Enclosing the natural occupation numbers of isoquinoline

Isoquinoline, C₉H₇N, has the SMILES c1ccc2cnccc2c1, whose order numbers its heavy atoms. It is held planar, with these (y, z) in Å: C1 (0.61, −2.25), C2 (−0.81, −2.22), C3 (−1.48, −1.02), C4 (−0.76, 0.20), C5 (−1.40, 1.47), N6 (−0.76, 2.63), C7 (0.60, 2.59), C8 (1.34, 1.43), C9 (0.67, 0.18), C10 (1.34, −1.08). Hydrogens lie on the outer bisectors, with C–H = 1.09 Å. Ĥ is the Coulomb Hamiltonian of 8 of its 10 valence π electrons (60 electrons in all are frozen) in 8 orbitals: π₂² π₃² π₄² π₅² of Hartree–Fock (RHF) in 6-31G, and the lowest 4 of the 5 virtual π combinations closest to the STO-3G space. Its rounded integrals define a finite-basis problem, not the continuum one. Energies are in mEh, with totals counted from E(RHF) = −399.189 Eh. The Fock levels are π₂ −479 (21% on N6), π₃ −402 (22% on C8), π₄ −347 (25% on C4), π₅ −303 (19% on C10), π₆ 149 (22% on C5), π₇ 188, π₈ 275 and π₉ 351. Percentages are uncertified weights of orbitals on atoms and, below, of vectors in excitations i → a of the RHF determinant (only the largest are listed).

ψ is the lowest of 1764 ¹A′ states (in Cs), and n₁ ≥ … ≥ n₈ are the eigenvalues of its spin-summed one-electron density matrix. Given sharp floors L under its energy and β under the next level, bound them from the energies E and occupations of trial states φ: Ritz vectors in the Hartree–Fock determinant's Krylov spaces. Bounds are rounded outwards. Widths are taken from the printed bounds; other table entries, intermediate steps and diagnostics use unrounded values.

As an exception, sums of occupations come from their rounded bounds. The margin (±) from Weyl's inequality is rounded up.

The second ¹A′ level (33% π₅ → π₇), rounded down, is β = 168. A verified Cholesky factorization of Ĥ − β plus a rank-one term proves that only ψ lies below it (this step needs the whole matrix, and is not timed below). A converged Temple bound gives L ≈ −79.6393. By Eckart, the angle between φ and ψ has sin²θ ≤ (E − L)/(β − L). Half of any orbital's occupation is a probability, sin²α, and no measurement separates two states by more than their angle, so α moves by at most θ. By min–max this holds for each n_k.

Krylov 4 lies 0.80187 above L, so θ ≤ arcsin √(0.80187/247.639) ≈ 0.05694. Its n₅ = 0.0797 has α = 0.2009, so ψ's lies between 2 sin²(0.2009 − θ) and 2 sin²(0.2009 + θ), in [0.041, 0.131]. Its n₄ = 1.9222 has α = 1.3722, so ψ's lies between 2 sin²(1.3722 − θ) and 2 sin²(1.3722 + θ), in [1.872, 1.961]. Weyl's inequality with the trace distance gives only n₅ = 0.0797 ± 0.114, which does not even prove it positive. The last column divides by the uncertified true n₅ = 0.0880.
φ | dimension | ms to find φ | E − L | θ ≤ | true θ (uncertified) | n₄ of φ | of ψ | n₅ of φ | of ψ | width/n₅
RHF | 1 | <0.1 | 79.6 | 0.603 | 0.34 | 2 | [1.356, 2] | 0 | [0, 0.644] | 7.3
Krylov 2 | 2 | 5 | 12.2 | 0.225 | 0.14 | 1.9569 | [1.736, 2] | 0.0432 | [0, 0.264] | 3.0
Krylov 4 | 4 | 14 | 0.802 | 0.0570 | 0.036 | 1.9222 | [1.872, 1.961] | 0.0797 | [0.041, 0.131] | 1.0
Krylov 6 | 6 | 20 | 0.0734 | 0.0173 | 0.012 | 1.9156 | [1.901, 1.929] | 0.0864 | [0.072, 0.101] | 0.33
Krylov 8 | 8 | 29 | 0.00770 | 0.00558 | 0.0039 | 1.9142 | [1.9096, 1.9187] | 0.0877 | [0.0831, 0.0923] | 0.10
Krylov 12 | 12 | 47 | 9.44×10⁻⁵ | 0.000618 | 0.00044 | 1.9138 | [1.9132, 1.9143] | 0.0880 | [0.0875, 0.0886] | 0.013

With Krylov 12's θ ≤ 0.000618:
occupation | φ's natural orbital | in φ | α | in ψ
n₁ | 98% π₂ | 1.96709 | 1.44217 | [1.96677, 1.96741]
n₂ | 97% π₃ | 1.95167 | 1.41472 | [1.95129, 1.95206]
n₃ | 94% π₄ | 1.93603 | 1.39098 | [1.93559, 1.93647]
n₄ | 96% π₅ | 1.91378 | 1.36164 | [1.9132, 1.9143]
n₅ | 97% π₆ | 0.08801 | 0.21134 | [0.0875, 0.0886]
n₆ | 98% π₇ | 0.06588 | 0.18251 | [0.06544, 0.06633]
n₇ | 98% π₈ | 0.04580 | 0.15191 | [0.04543, 0.04617]
n₈ | 99% π₉ | 0.03174 | 0.12630 | [0.03142, 0.03205]

The weak occupations, from n₅ on, add up to [0.2297, 0.2332], while 8 less the others gives [0.2297, 0.2332]. Between 0.02 and 1.98, a common rule for choosing active orbitals, lie n₁ to n₈, and provably no others. Lowering L by 0.1 would widen n₅ to [0.072, 0.106], by 1 to [0.043, 0.148] and by 10 to [0.0003, 0.3173].